Which orbitals give the best lower bound from a few operators: the π electrons of formaldonitrone with its C–H5 bond stretched to 1.20 Å

Formaldonitrone (CH₃NO, SMILES C=[NH+][O-]), with its C–H5 bond stretched from 1.07 to 1.20 Å. Bond lengths in Å: C–N 1.29; N–O 1.24. We keep 4 electrons in 3 delocalized RHF/6-31G* orbitals, named by their main parts, and freeze the other 20. Filled in the mean field: 1 = p(C) + p(N) + p(O), 2 = p(C) − p(O). Empty: 3 = p(C) − p(N) + p(O).

Let a_p and b_p remove an up and a down electron from orbital p, and E_pq = a_p†a_q + b_p†b_q. Then H = Σ h_pq E_pq + ½ Σ (pq|rs) (E_pq E_rs − δ_qr E_ps) is defined by these rounded integrals, with h_pq = h_qp and (pq|rs) = (qp|rs) = (rs|pq). Any others are set to zero. That can drop small repulsion integrals, apart from their mean field, which we add to h. With that and the rounding, this H is only a model of the active space. Energies are in millihartree.
h11 = −1853, h22 = −1524, h33 = −1319, h12 = 80, h13 = 112, h23 = 151
(11|11) = 503, (11|22) = 427, (11|33) = 460, (22|22) = 454, (22|33) = 411, (33|33) = 494
(12|12) = 126, (13|13) = 109, (23|23) = 120
(11|12) = −20, (11|13) = −75, (11|23) = −72, (22|12) = −61, (22|13) = 29, (22|23) = −49, (33|12) = 45, (33|13) = −52, (33|23) = 9
(12|13) = −42, (12|23) = 94, (13|23) = 29

E₀ is the lowest energy of this finite-basis H for 4 electrons with total spin 0. ⟨H⟩ is linear in the moments γ_pq = ⟨E_pq⟩ and Γ(pq|rs) = ⟨E_pq E_rs⟩ − δ_qr γ_ps, the spin-free one- and two-electron reduced density matrices (RDMs). As H is real, we can take the state to be real, with γ_pq = γ_qp and Γ(pq|rs) = Γ(rs|pq) = Γ(qp|sr). Minimizing ⟨H⟩ over all values of the moments that meet a chosen set of necessary conditions is a semidefinite program, and gives a lower bound (the variational 2-RDM method, or bootstrap).

Our operators are the excitations E_pq, the triplet excitations M_pq = √6 b_p†a_q, the singlet pairs S_pq = b_q a_p + b_p a_q, the triplet pairs T_pq = √6 a_q a_p, the hole pairs S† and T†, and c_p = √2 a_p and c†. The square roots only clear fractions. Averaging a state over all directions of its spin leaves γ and Γ unchanged, so we always do so, for trial states too. Then γ and Γ determine the averages of our operators' products. Normal ordering gives
⟨E_pq†E_rs⟩ = δ_pr γ_qs + Γ(qp|rs)
⟨M_pq†M_rs⟩ = 3δ_pr γ_qs − Γ(qp|rs) − 2Γ(qs|rp)
⟨S_pq†S_rs⟩ = Γ(pr|qs) + Γ(ps|qr)
For holes, add 2δ_pq w_rs + 2δ_rs w_pq − δ_ps w_rq − δ_rq w_ps to each Γ(pq|rs), where w = δ − γ.

The N-representability conditions that we impose are:
- Sum rules, two for the number of electrons and one for the total spin: R = Σ γ_pp − 4, R_pq = Σ_r Γ(pq|rr) − 3γ_pq and V_pq = Σ_r Γ(pr|rq) are zero.
- Box bounds: 0 ≤ γ_pp ≤ 2, 0 ≤ Γ(pp|qq) ≤ 4, and any other γ is within ±1 and Γ within ±2.
- ⟨A†A⟩ ≥ 0 for each single operator A above.
- The square O†O has ⟨O†O⟩ ≥ 0 for every real combination O of the operators in a chosen basis, so that their moment matrix ⟨A†B⟩ is positive semidefinite. It has a block for each type of operator, and the constant 1 counts as type E. Complete blocks give the P (S, T), Q (S†, T†) and G (E, M) conditions. With only two holes, Q alone would already be exact.

This H is small enough to diagonalize, so we do that first. To make a trial state, we take the main kets of the exact lowest state, and optimize and round their amplitudes. This trial state, which we don't normalize, gives an upper bound. In its kets, pq creates the singlet pair a_p†b_q† + a_q†b_p†, and pp creates a_p†b_p†.
ψ = 100|11 22⟩ − 19|11 33⟩ − 9|22 33⟩ + 6|12 33⟩ − 2|13 22⟩
Its energy is U ≈ −4377.713, and its correlation energy, counted from its first ket, is 37. The orbitals hold 1.98, 1.92 and 0.10 electrons. By the gap we mean U minus the lower bound, and by a gain or loss a rise or fall of the lower bound. We also solve with complete blocks beforehand, and use that bound and E₀ to judge our progress and decide when to stop.

We start with these operators in the basis:
Complete blocks: S, T
The bound is then −4864.

A complete block is the same condition in any orbitals, but a few operators are not, and nor are the box bounds. We add up to 11 operators in these orbitals, and then start again in localized orbitals and atom-centred orbitals that span the same space. To set that budget, we made a first run in each set of orbitals, not shown here. Each could go past 11 operators while its gap was still large, but had to stop once it had 23 or more. They added 6, 6 and 6 respectively. We took the smallest number, but at least 11. At each step we look for single operators or small groups that would rule out the current minimizer, and shortlist them, mainly by cheap estimates that use ψ. We try each candidate by solving again, and keep the one that raises the bound most per operator. Those that we show or work through are picked afterwards: the winner, and a sample that favours large gains and violations. Choices are made before rounding, and ties or very near ties are broken arbitrarily. Gains, losses and computed bounds follow from the rounded gaps, so a very small gain or loss shows as zero. Moments, matrix entries, weights and other diagnostics are each rounded from unrounded values, so they can disagree in the last digits, or show as zero when small. Numbers are computed in floating point unless they are called proved. Proved bounds are rounded outwards, and the windows between them come from the printed numbers, as do percentages. By the minimizer we mean the optimal moments, taken near their analytic centre if they aren't unique.

The dual solution is a certificate: it writes ⟨H⟩ as the bound plus nonnegative terms, such as weighted squares. A term's slack is its value in ψ, so the slacks add up to the gap and show where the bound, or ψ, falls short. In a tight certificate, an operator's square can therefore have a large weight only if the operator nearly annihilates ψ. A certificate's split into squares isn't unique, so squares that we quote in different places can come from different splits. If a square averages to −v at the minimizer, forcing it up to zero should raise the bound by about kv²/2, where k is its stiffness. A new operator often gains more than that, since it allows other squares too. One extra solve gives the stiffness of every square: 1/k = gᵀ(∇²Φ)⁻¹g, where g is the gradient of that average with respect to the independent moments, and Φ = −μ Σ log det is the interior-point solver's barrier, summed over the blocks and scalar inequalities, at the central path's point with μ = gap/200.

Step 1. The gap is 486. We try 22 candidates, and show 9.
Terms with most slack, taking at most one from each block: the square of S22 + 0.7 S11 + 0.43 S13 − 0.38 S23 + … with weight 53 has 294.
(a) The minimizer has Γ(12|12) = −1.82 (0.03 in ψ; coefficient 126 in ⟨H⟩, counting every term with this moment), γ11 = 2.00, γ22 = 1.83 and Γ(12|21) = −1.83. For O = E12 + E21,
⟨O†O⟩ = [γ22 + Γ(12|21)] + [γ11 + Γ(12|21)] + 2Γ(12|12) = 0.00 + 0.17 − 3.64 = −3.47, against 0.18 in ψ.
Adding E12 and E21 would give the enlarged matrix the lowest eigenvalue −1.7, whose eigenvector's square has stiffness 320, which suggests a gain of 462. They gain 202.
(b) The minimizer has Γ(12|22) = 1.23 (−0.01 in ψ; coefficient −122 in ⟨H⟩), Γ(11|22) = 3.66 and Γ(22|22) = 1.66. For O = M12 + 0.9 M22,
⟨O†O⟩ = [3γ22 − 2Γ(11|22) − Γ(12|21)] + 0.81[3γ22 − 3Γ(22|22)] − 5.4Γ(12|22) = 0.00 + 0.41 − 6.64 = −6.23, against 0.12 in ψ.
Adding M12 and M22 would give eigenvalue −3.4 and stiffness 14, so we expect 81. They gain 73.
Gains from other candidates: E11 and E12 → 60; E11, E12 and E21 → 240; E12, E21 and E22 → 215; M11 and M12 → 77; M12 and M21 → 210; M13 and M22 → 143; S11† and S22† → 219.
We keep S11† and S22†. The new certificate has S22† in the square of S11† + 0.82 S22†, with weight 39.

Step 2. The gap is 267.1. We try 22 candidates, and show 9.
(a) The minimizer has Γ(12|32) = −0.53 (−0.01 in ψ; coefficient 188 in ⟨H⟩), Γ(22|22) = 1.44 (1.92 in ψ), γ11 = 1.84, γ22 = 1.60, γ33 = 0.56, Γ(11|33) = 0.80 and Γ(13|31) = −0.40. For O = S13† + 0.8 S22†,
⟨O†O⟩ = [2 − γ11 − γ33 + Γ(11|33) + Γ(13|31)] + 0.64[4 − 4γ22 + 2Γ(22|22)] + 3.2Γ(12|32) = 0.00 + 0.31 − 1.70 = −1.39, against 0.07 in ψ.
Adding S13† would give eigenvalue −0.86 and stiffness 490, so we expect 181. It gains 67.0.
(b) The minimizer has Γ(11|12) = −0.99 (−0.02 in ψ; coefficient −40 in ⟨H⟩), γ12 = −0.25, Γ(11|11) = 1.84 and Γ(12|21) = −1.44. For O = E12 + 0.3 E11,
⟨O†O⟩ = [γ22 + Γ(12|21)] + 0.09[γ11 + Γ(11|11)] + 0.6[γ12 + Γ(11|12)] = 0.16 + 0.33 − 0.74 = −0.25, against 0.35 in ψ.
Adding E11 and E12 would give eigenvalue −0.23 and stiffness 700, so we expect 19. They gain 14.5.
(c) The minimizer has Γ(12|13) = 0.67 (0.00 in ψ; coefficient −84 in ⟨H⟩), Γ(22|33) = 0.48 and Γ(23|32) = 0.00. For O = S11† − S23†,
⟨O†O⟩ = [4 − 4γ11 + 2Γ(11|11)] + [2 − γ22 − γ33 + Γ(22|33) + Γ(23|32)] − 4Γ(12|13) = 0.32 + 0.32 − 2.68 = −2.04, against 0.03 in ψ.
Adding S23† would give eigenvalue −1.2 and stiffness 120, so we expect 86. It gains 47.0.
Gains from other candidates: E11, E12 and E22 → 26.1; M11, M12 and M21 → 42.2; M11 and M21 → 30.6; M12 and M23 → 35.4; M13 and M22 → 21.5; S12† → 57.5.
We keep S13†, which puts a singlet pair into p(C) + p(N) + p(O) and p(C) − p(N) + p(O). Since S13† puts an electron into the nearly full p(C) + p(N) + p(O), it nearly annihilates ψ, and its square averages to only 0.0015 there. The new certificate has S13† in the square of S13† + 0.3 S22† − 0.12 S11†, with weight 140, and its cross terms with S13† supply 170 of the coefficient 188 of Γ(12|32) in ⟨H⟩.

Step 3. The gap is 200.1. We try 22 candidates, and show 7.
Slack in each block or other part of the certificate, leaving out any that rounds to zero: single operators 1, S 185, S† 10, T 4.
Terms with most slack: the square of S12 − 0.59 S13 + 0.42 S23 − 0.38 S22 + … with weight 47 has 125.
The off-diagonal moments that lower the minimizer's energy most, relative to ψ, are Γ(12|22) = 0.60 (−0.01 in ψ; coefficient −122 in ⟨H⟩), γ13 = −0.27 (−0.03 in ψ; coefficient 224 in ⟨H⟩), Γ(12|13) = 0.60 (0.00 in ψ; coefficient −84 in ⟨H⟩) and Γ(12|33) = −0.57 (−0.06 in ψ; coefficient 90 in ⟨H⟩).
add | lowest eigenvector of the enlarged matrix | eigenvalue −v | eigenvector's square in ψ | k | kv²/2 | gain
E11, E12 | E12 + 0.3 E11 | −0.11 | 0.30 | 1000 | 6.1 | 6.4
E11, E12, E22 | 0.8 E12 + 0.5 E11 − 0.5 E22 | −0.84 | 0.023 | 140 | 49 | 30.3
M11, M21 | 0.8 M11 − 0.6 M21 | −1.8 | 0.03 | 19 | 31 | 23.2
M11, M21, M22 | 0.7 M21 − 0.6 M11 + 0.5 M22 | −2.7 | 0.02 | 12 | 44 | 30.1
M11, M21, M23 | 0.7 M11 − 0.6 M21 + 0.4 M23 | −2.2 | 0.06 | 36 | 87 | 85.1
S12† | 0.7 S12† − 0.5 S22† + 0.3 S11† − 0.3 S13† | −1.9 | <0.01 | 64 | 116 | 138.5
S33† | 0.6 S11† − 0.5 S13† + 0.5 S33† + 0.4 S22† | −0.88 | 0.40 | 150 | 58 | 56.0
We keep S12†, which puts a singlet pair into p(C) + p(N) + p(O) and p(C) − p(O). The operator S12† − 0.5 S22† puts an electron into the combination of orbitals φ1 − 0.5φ2 (where φ_p is orbital p), which already holds 1.99 electrons. So its square averages to only 0.0047 in ψ, against 0.014 for S12† alone. The new certificate has S12† in the square of S12† − 0.32 S22† − 0.18 S13† − 0.18 S11†, with weight 165, and its cross terms with S12† supply −61 of the coefficient −84 of Γ(12|31) in ⟨H⟩.

In tables, O combines the new operators, and perhaps some already in the basis, so that its square has a negative average at the minimizer.

Steps 4 and 5, showing only what we keep:
step | gap | add | O | ⟨O†O⟩ | in ψ | gain
4 | 61.6 | S23† | S23† − 0.9 S11† | −0.82 | 0.025 | 47.8
5 | 13.83 | S33† | S11† + 0.2 S33† | −0.15 | 0.046 | 13.69

With 6 operators added, the bound is −4377.856 and the gap is 0.143. We stop here, because little is left to gain in this way.

For a proof in whole numbers, we take the conditions that we chose, and leave out operators or split blocks wherever that loses little. We then search for whole numbers near their sum-of-squares certificate for 20⟨H⟩, by lattice reduction and simulated annealing, having found nothing good enough for 10⟨H⟩. Each Gram matrix Z below is given by its lower triangle. It is positive semidefinite, since in Gaussian elimination every pivot is positive, and so Σ Z_AB ⟨A†B⟩ ≥ 0.

S12†: 9230
S13†: −1230 6110
S11†: −800 −240 5220
S23†: 1740 140 −420 4020
S22†: −1210 940 630 −580 3265
S33†: 290 −10 545 0 600 185
Pivots: 9230, 5946, 5130, 3657, 2903, 0.76

Sum rules: −3540 R − 900 R11 + 1520 R12 − 2320 R13 + 210 R22 − 420 R23 + 3990 R33 − 4510 V11 + 880 V12 + 280 V13 − 2200 V22 + 780 V23 + 580 V33
Subtract the averages of all these from 20⟨H⟩. For example, these coefficients of 20⟨H⟩ split as follows:
γ13: 4480 = −2480 (S†) + 6960 (sum rules)
Γ(12|21): 2520 = 9230 (S†) − 6710 (sum rules)
Γ(12|23): 3760 = 3480 (S†) + 280 (sum rules)
Γ(13|13): 2180 = 2180 (S†)
Γ(13|23): 1160 = 1160 (S†)
Γ(13|31): 2180 = 6110 (S†) − 3930 (sum rules)
Γ(23|23): 2400 = 2400 (S†)
Every moment cancels, and the remainder is −87560.
So E₀ ≥ −87560/20. The computed bound was −4377.856, so this shorter proof gives up 0.144.

With the trial state, we have proved −4378.000 ≤ E₀ ≤ −4377.712, a window of 0.288, or 0.78% of ψ's correlation energy. Our earlier diagonalization gave E₀ ≈ −4377.856, so the lower bound is off by 0.144 and the upper by 0.144.

Now take localized orbitals. In terms of the first set of orbitals χ, they are:
1 = π(C–N) ≈ 0.81χ1 + 0.59χ2
2 = p(O) ≈ 0.59χ1 − 0.81χ2
3 = π*(C–N–O) ≈ χ3
The integrals are rounded afresh, so E₀ may change a little:
h11 = −1663, h22 = −1714, h33 = −1319, h12 = −181, h13 = 180, h23 = −57
(11|11) = 513, (11|22) = 325, (11|33) = 485, (22|22) = 650, (22|33) = 385, (33|33) = 494
(12|12) = 23, (13|13) = 140, (23|23) = 89
(11|12) = 11, (11|13) = −49, (11|23) = −67, (22|12) = 37, (22|13) = −60, (22|23) = 138, (33|12) = 10, (33|13) = −37, (33|23) = −38
(12|13) = −53, (12|23) = 11, (13|23) = −14

As before, we first diagonalize H, solve with complete blocks, and make a trial state:
ψ = 50|11 22⟩ − 9|22 33⟩ − 5|11 33⟩ − 3|12 33⟩
Its energy is U ≈ −4373.503, and its correlation energy, counted from its first ket, is 37. The orbitals hold 1.93, 1.97 and 0.09 electrons, each rounded separately.

With the same starting basis, the bound is −4651.5.

Step 1. The gap is 278.0. We try 22 candidates, and show 9.
(a) The minimizer has Γ(12|22) = −1.09 (0.02 in ψ; coefficient 74 in ⟨H⟩), γ22 = 1.89, Γ(11|22) = 3.21, Γ(12|21) = −1.60 and Γ(22|22) = 1.77. For O = M22 − 0.9 M12,
⟨O†O⟩ = [3γ22 − 3Γ(22|22)] + 0.81[3γ22 − 2Γ(11|22) − Γ(12|21)] + 5.4Γ(12|22) = 0.36 + 0.69 − 5.89 = −4.84, against 0.28 in ψ.
Adding M12 and M22 would give eigenvalue −2.7 and stiffness 11, so we expect 40. They gain 29.3.
(b) The minimizer has Γ(22|23) = −0.67 (0.00 in ψ; coefficient 276 in ⟨H⟩). For A = S22† and B = S23†,
⟨A†A⟩ = 4 − 4γ22 + 2Γ(22|22) = 0
⟨A†B⟩ = −2γ23 + 2Γ(22|23) = −1.03, ⟨B†B⟩ = 2 − γ22 − γ33 + Γ(22|33) + Γ(23|32) = 0.23
So O = A + 0.9B has ⟨O†O⟩ = −1.7, against 0.04 in ψ.
Adding S22† and S23† would give eigenvalue −0.92 and stiffness 190, so we expect 80. They gain 120.1.
(c) The minimizer has Γ(11|12) = 1.08 (0.01 in ψ; coefficient 22 in ⟨H⟩), γ11 = 1.72 and Γ(11|11) = 1.60. For O = M11 + M21,
⟨O†O⟩ = [3γ11 − 3Γ(11|11)] + [3γ11 − 2Γ(11|22) − Γ(12|21)] − 6Γ(11|12) = 0.36 + 0.34 − 6.48 = −5.78, against 0.01 in ψ.
Adding M11 and M21 would give eigenvalue −2.9 and stiffness 23, so we expect 97. They gain 47.6.
Gains from other candidates: E11, E12 and E21 → 14.1; M11 and M23 → 21.2; M12 and M21 → 11.7; M21 and M22 → 40.8; S11†, S13† and S22† → 32.7; S12† and S13† → 111.6.
We keep S22† and S23†. Since S22† puts an electron into the nearly full p(O), it nearly annihilates ψ, and its square averages to only 0.038 there. The new certificate has S22† in the square of S22† + 0.77 S23†, with weight 147.

Step 2. The gap is 157.9. We try 22 candidates, and show 10.
Terms with most slack: the square of S23 − 0.74 S11 − 0.42 S33 + 0.33 S12 + … with weight 53 has 101; the square of T23 − 0.5 T13 + 0.25 T12 with weight 60 has 29.
(a) The minimizer has Γ(12|13) = 0.77 (0.00 in ψ; coefficient −106 in ⟨H⟩), γ11 = 1.75, γ33 = 0.58, Γ(12|21) = −1.42 and Γ(13|31) = −0.33. For O = E13 − 0.9 E21,
⟨O†O⟩ = [γ33 + Γ(13|31)] + 0.81[γ11 + Γ(12|21)] − 1.8Γ(12|13) = 0.25 + 0.27 − 1.39 = −0.87, against 0.10 in ψ.
Adding E13 and E21 would give eigenvalue −0.47 and stiffness 1300, so we expect 144. They gain 50.1.
(b) The minimizer has Γ(11|12) = 1.05 (0.01 in ψ; coefficient 22 in ⟨H⟩), Γ(12|22) = −0.91 (0.02 in ψ; coefficient 74 in ⟨H⟩), γ12 = 0.25, γ22 = 1.67, Γ(11|11) = 1.75, Γ(11|22) = 2.83 and Γ(22|22) = 1.46. For O = M21 + 0.8 M11 − 0.7 M22,
⟨O†O⟩ = [3γ11 − 2Γ(11|22) − Γ(12|21)] + 0.64[3γ11 − 3Γ(11|11)] + 0.49[3γ22 − 3Γ(22|22)] − 4.8Γ(11|12) − 1.4[3γ12 − 3Γ(12|22)] + 1.12[Γ(11|22) + 2Γ(12|21)] = 1.01 + 0.00 + 0.31 − 5.04 − 4.87 − 0.01 = −8.60, against less than 0.01 in ψ.
Adding M11, M21 and M22 would give eigenvalue −4.0 and stiffness 15, so we expect 120. They gain 40.0.
(c) The minimizer has Γ(12|12) = −1.11 (0.03 in ψ; coefficient 23 in ⟨H⟩). For O = S22† + 0.9 S11†,
⟨O†O⟩ = [4 − 4γ22 + 2Γ(22|22)] + 0.81[4 − 4γ11 + 2Γ(11|11)] + 3.6Γ(12|12) = 0.24 + 0.41 − 4.00 = −3.35, against 0.26 in ψ.
Adding S11† would give eigenvalue −2.1 and stiffness 10, so we expect 22. It gains 70.9.
Gains from other candidates: E12, E13 and E21 → 51.1; M11, M13 and M21 → 89.6; M12 and M13 → 14.9; M13 and M21 → 60.4; M21 and M22 → 27.4; M23 and M33 → 17.2; S12† → 49.6.
We keep S11†, which puts a singlet pair into π(C–N). The new certificate has S11† in the square of S23† − 0.94 S11† − 0.03 S22†, with weight 39, and its cross terms with S11† supply 4.2 of the coefficient 23 of Γ(12|12) in ⟨H⟩.

Step 3. The gap is 87.0. We try 22 candidates, and show 9.
Off the diagonal, the energy is lowered most by γ12 = 0.20 (0.03 in ψ; coefficient −362 in ⟨H⟩), Γ(12|22) = −0.77 (0.02 in ψ; coefficient 74 in ⟨H⟩), Γ(22|23) = −0.16 (0.00 in ψ; coefficient 276 in ⟨H⟩) and Γ(13|22) = 0.33 (0.00 in ψ; coefficient −120 in ⟨H⟩).
add | eigenvector | −v | in ψ | k | kv²/2 | gain
E11, E12, E22 | 0.7 E12 − 0.5 E11 + 0.5 E22 | −1.1 | 0.06 | 280 | 169 | 37.5
E11, E21, E22 | 0.7 E21 − 0.5 E11 + 0.5 E22 | −0.75 | 0.084 | 76 | 21 | 15.0
M11, M21 | 0.8 M11 + 0.7 M21 | −2.4 | <0.01 | 50 | 144 | 44.3
M11, M23 | 0.8 M11 + 0.6 M23 | −0.52 | 0.041 | 66 | 8.9 | 8.3
M12, M13 | 0.7 M12 + 0.7 M13 | −0.21 | 0.20 | 69 | 1.5 | 1.7
M12, M22 | 0.7 M22 − 0.7 M12 | −1.9 | 0.16 | 23 | 42 | 23.4
M12, M23 | 0.7 M23 − 0.7 M12 | −0.58 | 0.13 | 24 | 4.0 | 2.8
S12† | 0.7 S12† + 0.5 S22† − 0.4 S11† + 0.1 S23† | −2.2 | 0.01 | 93 | 225 | 58.1
S13† | 0.7 S13† + 0.7 S22† + 0.1 S11† + 0.09 S23† | −0.59 | 0.030 | 47 | 8.2 | 9.6
We keep S12†, which puts a singlet pair into π(C–N) and p(O). The operator S12† + 0.5 S11† puts an electron into the combination of orbitals φ2 + 0.5φ1, which already holds 1.99 electrons. So its square averages to only 0.0034 in ψ, against 0.014 for S12† alone. The new certificate has S12† in the square of S22† + 0.81 S12† + 0.63 S11† + 0.28 S23†, with weight 41, and its cross terms with S12† supply −219 of the coefficient −362 of γ12 in ⟨H⟩.

Steps 4 and 5, showing only what we keep:
step | gap | add | O | ⟨O†O⟩ | in ψ | gain
4 | 28.92 | S33† | S11† + 0.6 S22† + 0.4 S33† | −0.58 | 0.10 | 20.61
5 | 8.31 | S13† | S13† + 0.9 S22† | −0.71 | 0.031 | 7.88

With 6 operators added, the bound is −4373.936 and the gap is 0.433. We stop here, because little is left to gain in this way.

For a proof in whole numbers, we take the conditions that we chose, and leave out operators or split blocks wherever that loses little. We then search for whole numbers near their sum-of-squares certificate for 20⟨H⟩, by lattice reduction and simulated annealing, having found nothing good enough for 10⟨H⟩. Each Gram matrix Z below is given by its lower triangle. It is positive semidefinite, since in Gaussian elimination every pivot is positive, and so Σ Z_AB ⟨A†B⟩ ≥ 0.

S12†: 7114
S13†: −820 5466
S22†: 1360 110 5381
S23†: −120 950 1760 4586
S11†: 1100 −120 115 −530 4066
S33†: −140 0 445 0 700 185
Pivots: 7114, 5371, 5108, 3830, 3834, 0.13

Sum rules: −3651 R + 255 R11 − 1500 R12 − 2160 R13 − 865 R22 − 1040 R23 + 3979 R33 − 3257 V11 − 2460 V12 + 680 V13 − 3397 V22 − 480 V23 + 591 V33
Subtract the averages of all these from 20⟨H⟩. For example, these coefficients of 20⟨H⟩ split as follows:
γ12: −7240 = −11740 (S†) + 4500 (sum rules)
Γ(12|21): 460 = 7114 (S†) − 6654 (sum rules)
Γ(12|22): 1480 = 5440 (S†) − 3960 (sum rules)
Γ(12|33): 400 = 1900 (S†) − 1500 (sum rules)
Γ(13|13): 2800 = 2800 (S†)
Γ(13|23): −560 = −560 (S†)
Γ(13|31): 2800 = 5466 (S†) − 2666 (sum rules)
Γ(13|32): −560 = 1900 (S†) − 2460 (sum rules)
Γ(23|23): 1780 = 1780 (S†)
Γ(23|32): 1780 = 4586 (S†) − 2806 (sum rules)
The remainder is −87464 − 4Γ(11|22), which by the box bounds is at least −87480.
So E₀ ≥ −87480/20. The computed bound was −4373.936, so this shorter proof gives up 0.064.

With the trial state, we have proved −4374.000 ≤ E₀ ≤ −4373.502, a window of 0.498, or 1.3% of ψ's correlation energy. Our earlier diagonalization gave E₀ ≈ −4373.936, so the lower bound is off by 0.064 and the upper by 0.434.

Now take atom-centred orbitals. In terms of the first set of orbitals χ, they are:
1 = p(C) ≈ 0.37χ1 + 0.63χ2 + 0.68χ3
2 = p(N) ≈ 0.74χ1 + 0.24χ2 − 0.63χ3
3 = p(O) ≈ 0.56χ1 − 0.74χ2 + 0.38χ3
The integrals are rounded afresh, so E₀ may change a little:
h11 = −1251, h22 = −1745, h33 = −1701, h12 = −138, h13 = 8, h23 = −142
(11|11) = 598, (11|22) = 356, (11|33) = 223, (22|22) = 755, (22|33) = 376, (33|33) = 784
(12|12) = 6, (23|23) = 5
(11|12) = −4, (11|13) = 8, (11|23) = −6, (22|12) = −14, (22|23) = −9, (33|12) = −7, (33|13) = 7, (33|23) = −2

As before, we first diagonalize H, solve with complete blocks, and make a trial state:
ψ = 20|12 33⟩ − 13|13 22⟩ + 13|22 33⟩ + 12|11 33⟩ + 9|11 23⟩ + 3|11 22⟩
Its energy is U ≈ −4378.058, and its correlation energy, counted from the determinant of its most occupied natural orbitals, is 37. The orbitals hold 1.09, 1.23 and 1.68 electrons.

With the same starting basis, the bound is −4472.0.

Step 1. The gap is 93.9. We try 22 candidates, and show 10.
Slack by part: single operators 41, S 46, T 7.
(a) The minimizer has Γ(11|12) = 0.15 (0.44 in ψ; coefficient −8 in ⟨H⟩), Γ(11|11) = 0.06 (0.39 in ψ), γ11 = 1.03, γ12 = 0.79, γ22 = 1.33, Γ(11|22) = 1.36 and Γ(12|21) = 0.29. For O = S11† + 0.6 S12†,
⟨O†O⟩ = [4 − 4γ11 + 2Γ(11|11)] + 0.36[2 − γ11 − γ22 + Γ(11|22) + Γ(12|21)] + 1.2[2Γ(11|12) − 2γ12] = 0.00 + 0.46 − 1.54 = −1.08, against less than 0.01 in ψ.
Adding S11† and S12† would give eigenvalue −0.79 and stiffness 100, so we expect 31. They gain 40.3.
(b) The minimizer has Γ(13|23) = −1.02 (−0.07 in ψ; coefficient 0 in ⟨H⟩) and Γ(23|23) = −0.88 (0.04 in ψ; coefficient 5 in ⟨H⟩). For A = M32, B = M13 and C = M23,
⟨A†A⟩ = 3γ22 − 2Γ(22|33) − Γ(23|32) = 0.98
⟨A†B⟩ = −3Γ(13|23) = 3.07, ⟨B†B⟩ = 3γ33 − 2Γ(11|33) − Γ(13|31) = 1.93
⟨A†C⟩ = −3Γ(23|23) = 2.64, ⟨B†C⟩ = −2Γ(12|33) − Γ(13|32) = −2.25, ⟨C†C⟩ = 3γ33 − 2Γ(22|33) − Γ(23|32) = 1.93
So O = A − 0.9B − 0.8C has ⟨O†O⟩ = −9.2, against 0.80 in ψ.
Adding M13, M23 and M32 would give eigenvalue −3.8 and stiffness 20, so we expect 144, except that a gain can't exceed the gap. They gain 20.0.
(c) The minimizer has Γ(11|23) = 1.29 (0.65 in ψ; coefficient −12 in ⟨H⟩), Γ(12|31) = −0.14 (−0.81 in ψ; coefficient 0 in ⟨H⟩), Γ(11|33) = 1.67 and Γ(13|31) = −0.35. For O = M21 + M31,
⟨O†O⟩ = [3γ11 − 2Γ(11|22) − Γ(12|21)] + [3γ11 − 2Γ(11|33) − Γ(13|31)] − 2[2Γ(11|23) + Γ(12|31)] = 0.08 + 0.10 − 4.88 = −4.70, against 0.17 in ψ.
Adding M21 and M31 would give eigenvalue −2.3 and stiffness 34, so we expect 90. They gain 39.3.
Gains from other candidates: E11 and E23 → 10.5; E11, E23 and E32 → 29.6; M12 and M22 → 11.4; M21, M23 and M31 → 39.8; M21 and M32 → 20.8; S13† and S22† → 26.4; S22†, S23† and S33† → 53.4.
We keep S11† and S12†. To see why S11† and S12† go together, note that S11†|22 33⟩ = −S12†|12 33⟩. These kets have amplitudes 13 and 20 in ψ, so they cancel in S11† + 0.65 S12†. Its square averages to 0 in ψ, against 0.42 for S11† alone. The new certificate has S12† in the square of S11† + 0.4 S12†, with weight 81, and its cross terms with S12† supply −129 of the coefficient −276 of γ12 in ⟨H⟩.

Step 2. The gap is 53.6. We try 22 candidates, and show 8.
Slack by part: single operators 24, S 22, S† 5, T 3.
Terms with most slack: the square of S22† with weight 62 has 22; the square of S11 − 0.93 S12 + 0.88 S13 − 0.38 S23 + … with weight 22 has 10.
(a) The minimizer has Γ(13|13) = −0.70 (0.05 in ψ; coefficient 0 in ⟨H⟩), γ11 = 1.18, γ33 = 1.65, Γ(11|33) = 1.78 and Γ(13|31) = −0.70. For O = M31 − 0.7 M13,
⟨O†O⟩ = [3γ11 − 2Γ(11|33) − Γ(13|31)] + 0.49[3γ33 − 2Γ(11|33) − Γ(13|31)] + 4.2Γ(13|13) = 0.68 + 1.02 − 2.94 = −1.24, against 1.6 in ψ.
Adding M13 and M31 would give eigenvalue −0.84 and stiffness 13, so we expect 4.6. They gain 2.2. The new minimizer satisfies this square mainly by moving Γ(13|13) from −0.70 to −0.39.
(b) The minimizer has Γ(22|22) = 0.35 (0.64 in ψ), γ12 = 0.81, γ22 = 1.17, Γ(11|22) = 1.30, Γ(12|21) = 0.25 and Γ(12|22) = 0.40. For O = S22† + 0.5 S12†,
⟨O†O⟩ = [4 − 4γ22 + 2Γ(22|22)] + 0.25[2 − γ11 − γ22 + Γ(11|22) + Γ(12|21)] + [2Γ(12|22) − 2γ12] = 0.02 + 0.30 − 0.82 = −0.50, against 0.010 in ψ.
Adding S22† would give eigenvalue −0.48 and stiffness 410, so we expect 47. It gains 34.9.
Gains from other candidates: E13, E23 and E31 → 6.9; M11 and M21 → 29.4; M21 and M32 → 4.7; M23 and M32 → 2.1; S13† → 21.2; S33† → 11.3.
We keep S22†, which puts a singlet pair into p(N). The operator S22† + 0.9 S12† puts an electron into the bonding combination of p(N) and p(C), φ2 + 0.9φ1, which already holds 1.92 electrons. So its square averages to only 0.089 in ψ, against 0.36 for S22† alone. The new certificate has S22† in the square of S22† + 0.31 S12† − 0.27 S11†, with weight 82, and its cross terms with S22† supply −104 of the coefficient −276 of γ12 in ⟨H⟩.

Step 3. The gap is 18.66. We try 22 candidates, and show 7.
Terms with most slack: the square of S13 + 0.62 S33 + 0.46 S11 − 0.35 S12 + … with weight 11 has 6.8; the square of T12 − 0.7 T13 with weight 69 has 3.1; the square of S33† with weight 88 has 2.0.
Off the diagonal, the energy is lowered most by γ23 = 0.517 (0.487 in ψ; coefficient −284 in ⟨H⟩), Γ(11|23) = 1.17 (0.65 in ψ; coefficient −12 in ⟨H⟩) and Γ(13|33) = −0.83 (−0.43 in ψ; coefficient 14 in ⟨H⟩).
add | eigenvector | −v | in ψ | k | kv²/2 | gain
E11, E23, E32 | 0.6 E32 + 0.5 E23 − 0.5 E11 | −1.1 | 0.06 | 6.1 | 3.7 | 3.01
E11, E32 | 0.8 E32 − 0.6 E11 | −0.28 | 0.14 | 32 | 1.3 | 1.30
M13, M23, M32 | 0.7 M32 − 0.5 M23 − 0.5 M13 | −2.3 | 0.36 | 0.65 | 1.7 | 1.28
M13, M33 | 0.8 M33 − 0.6 M13 | −1.0 | 0.14 | 28 | 14 | 5.01
M21, M32 | 0.7 M32 + 0.7 M21 | −0.88 | 0.17 | 8.5 | 3.3 | 2.40
S13† | 0.7 S13† − 0.5 S11† − 0.5 S22† − 0.3 S12† | −1.3 | 0.02 | 4.2 | 3.5 | 4.77
S33† | 0.7 S33† + 0.5 S22† + 0.4 S12† + 0.2 S11† | −1.9 | 0.01 | 1.1 | 2.0 | 3.07
We keep S13†, which puts a singlet pair into p(C) and p(O). Note that S13†|13 22⟩ = S12†|12 33⟩. These kets have amplitudes −13 and 20 in ψ, so they cancel in S13† + 0.65 S12†. Its square averages to 0 in ψ, against 0.42 for S13† alone. The new certificate has S13† in the square of S13† − 0.38 S11† − 0.37 S22† + 0.26 S12†, with weight 17.

Step 4. The gap is 13.89. We try 14 candidates, and show 9.
Slack by part: single operators 2.4, S 7.9, S† 0.9, T 2.7.
(a) The minimizer has Γ(13|13) = 0.31 (0.05 in ψ; coefficient 0 in ⟨H⟩) and Γ(13|23) = 0.25 (−0.07 in ψ; coefficient 0 in ⟨H⟩). For A = S33†, B = S11† and C = S12†,
⟨A†A⟩ = 4 − 4γ33 + 2Γ(33|33) = 0
⟨A†B⟩ = 2Γ(13|13) = 0.62, ⟨B†B⟩ = 4 − 4γ11 + 2Γ(11|11) = 0.35
⟨A†C⟩ = 2Γ(13|23) = 0.50, ⟨B†C⟩ = −2γ12 + 2Γ(11|12) = −0.58, ⟨C†C⟩ = 2 − γ11 − γ22 + Γ(11|22) + Γ(12|21) = 0.97
So O = A − 0.8B − 0.6C has ⟨O†O⟩ = −1.6, against 0.05 in ψ.
Adding S33† would give eigenvalue −1.0 and stiffness 4.9, so we expect 2.5. It gains 6.25.
(b) The minimizer has Γ(13|33) = −0.68 (−0.43 in ψ; coefficient 14 in ⟨H⟩), γ33 = 1.63, Γ(11|33) = 1.72, Γ(13|31) = −0.52 and Γ(33|33) = 1.26. For O = M33 − 0.8 M13,
⟨O†O⟩ = [3γ33 − 3Γ(33|33)] + 0.64[3γ33 − 2Γ(11|33) − Γ(13|31)] + 4.8Γ(13|33) = 1.11 + 1.26 − 3.26 = −0.89, against 0.21 in ψ.
Adding M13 and M33 would give eigenvalue −0.53 and stiffness 87, so we expect 12. They gain 2.73.
Gains from other candidates: E12, E13 and E32 → 1.72; E12 and E32 → 1.68; M13, M22 and M31 → 2.54; M13, M31 and M33 → 3.06; M21 and M23 → 0.79; M22 and M32 → 3.35; S23† → 4.52.
We keep S33†, which puts a singlet pair into p(O). Note that S33†|11 22⟩ = −S12†|12 33⟩. These kets have amplitudes 3 and 20 in ψ, so they cancel in S33† + 0.15 S12†. Its square averages to 0 in ψ, against 0.022 for S33† alone. The new certificate has S33† in the square of S33† − 0.07 S22† + 0.06 S12† + 0.05 S13† + …, with weight 114.

Step 5. The gap is 7.64. We try 8 candidates, and show 5.
Terms with most slack: the square of S11 − 0.95 S12 + 0.48 S22 + 0.36 S13 + … with weight 56 has 3.6; the square of T12 − 0.79 T13 + 0.12 T23 with weight 48 has 2.0; the square of S33† + 0.94 S22† + 0.51 S12† − 0.12 S13† + … with weight 41 has 1.1.
Off the diagonal, the energy is lowered most by γ23 = 0.510 (0.487 in ψ; coefficient −284 in ⟨H⟩), Γ(12|22) = 0.491 (0.465 in ψ; coefficient −28 in ⟨H⟩), Γ(11|23) = 0.70 (0.65 in ψ; coefficient −12 in ⟨H⟩) and Γ(23|33) = 0.52 (0.45 in ψ; coefficient −4 in ⟨H⟩).
add | eigenvector | −v | in ψ | k | kv²/2 | gain
E21, E22, E31 | 0.8 E31 + 0.6 E21 − 0.1 E22 | −0.0093 | 0.0081 | 55000 | 2.4 | 0.86
E22, E32, E33 | 0.8 E32 − 0.5 E33 + 0.4 E22 | −0.055 | 0.038 | 610 | 0.92 | 1.19
M23, M33 | 0.8 M33 + 0.6 M23 | −0.18 | 0.012 | 140 | 2.3 | 1.99
M31, M32 | 0.8 M31 − 0.6 M32 | −0.029 | 0.043 | 2200 | 0.93 | 0.85
S23† | 0.7 S23† + 0.6 S22† − 0.3 S33† + 0.2 S11† + … | −0.18 | 0.012 | 180 | 2.9 | 7.50
We keep S23†, which puts a singlet pair into p(N) and p(O). Note that S23†|11 23⟩ = S13†|13 22⟩. These kets have amplitudes 9 and −13 in ψ, so they cancel in S23† + 0.69 S13†. Its square averages to less than 0.0001 in ψ, against 0.20 for S23† alone. The new certificate has S23† in the square of S23† + 0.29 S13† + 0.29 S33† + 0.28 S22† + …, with weight 281, and its cross terms with S23† supply −163 of the coefficient −276 of γ12 in ⟨H⟩.

With 6 operators added, the bound is −4378.196 and the gap is 0.138. We stop here, because little is left to gain in this way.

For a proof in whole numbers, we take the conditions that we chose, and leave out operators or split blocks wherever that loses little. We then search for whole numbers near their sum-of-squares certificate for 20⟨H⟩, by lattice reduction and simulated annealing, having found nothing good enough for 10⟨H⟩. Each Gram matrix Z below is given by its lower triangle. It is positive semidefinite, since in Gaussian elimination every pivot is positive, and so Σ Z_AB ⟨A†B⟩ ≥ 0.

S33†: 5756
S23†: 1630 5612
S22†: 25 1560 3741
S13†: −160 1630 0 3672
S12†: 0 −230 1560 1590 3192
S11†: 0 0 30 −150 1660 2596
Pivots: 5756, 5150, 3273, 3045, 1165, 0.16

Sum rules: −3560 R + 1404 R11 − 3540 R12 + 460 R13 + 2524 R22 − 3420 R23 − 616 R33 − 616 V11 − 3260 V12 + 460 V13 − 2456 V22 − 3180 V23 − 3056 V33
Subtract the averages of all these from 20⟨H⟩. For example, these coefficients of 20⟨H⟩ split as follows:
γ12: −5520 = −16140 (S†) + 10620 (sum rules)
γ23: −5680 = −15940 (S†) + 10260 (sum rules)
Γ(11|23): −240 = 3180 (S†) − 3420 (sum rules)
Γ(12|22): −560 = 6240 (S†) − 6800 (sum rules)
Γ(12|33): −280 = 3260 (S†) − 3540 (sum rules)
Every moment cancels, and the remainder is −87564.
So E₀ ≥ −87564/20. The computed bound was −4378.196, so this shorter proof gives up 0.004.

With the trial state, we have proved −4378.200 ≤ E₀ ≤ −4378.057, a window of 0.143, or 0.39% of ψ's correlation energy. Our earlier diagonalization gave E₀ ≈ −4378.196, so the lower bound is off by 0.004 and the upper by 0.139.

Each set of orbitals has its own trial state, and complete blocks would leave them gaps of 0.143, 0.433 and 0.138. So to compare them, we give how far each gap is above that:
operators added, at most | delocalized orbitals | localized orbitals | atom-centred orbitals
0 | 486 | 277.6 | 93.8
1 | 486 | 277.6 | 93.8
2 | 267.0 | 157.5 | 53.5
4 | 61.5 | 28.49 | 13.75
5 | 13.69 | 7.88 | 7.50
6 | 0.000 | 0.000 | 0.000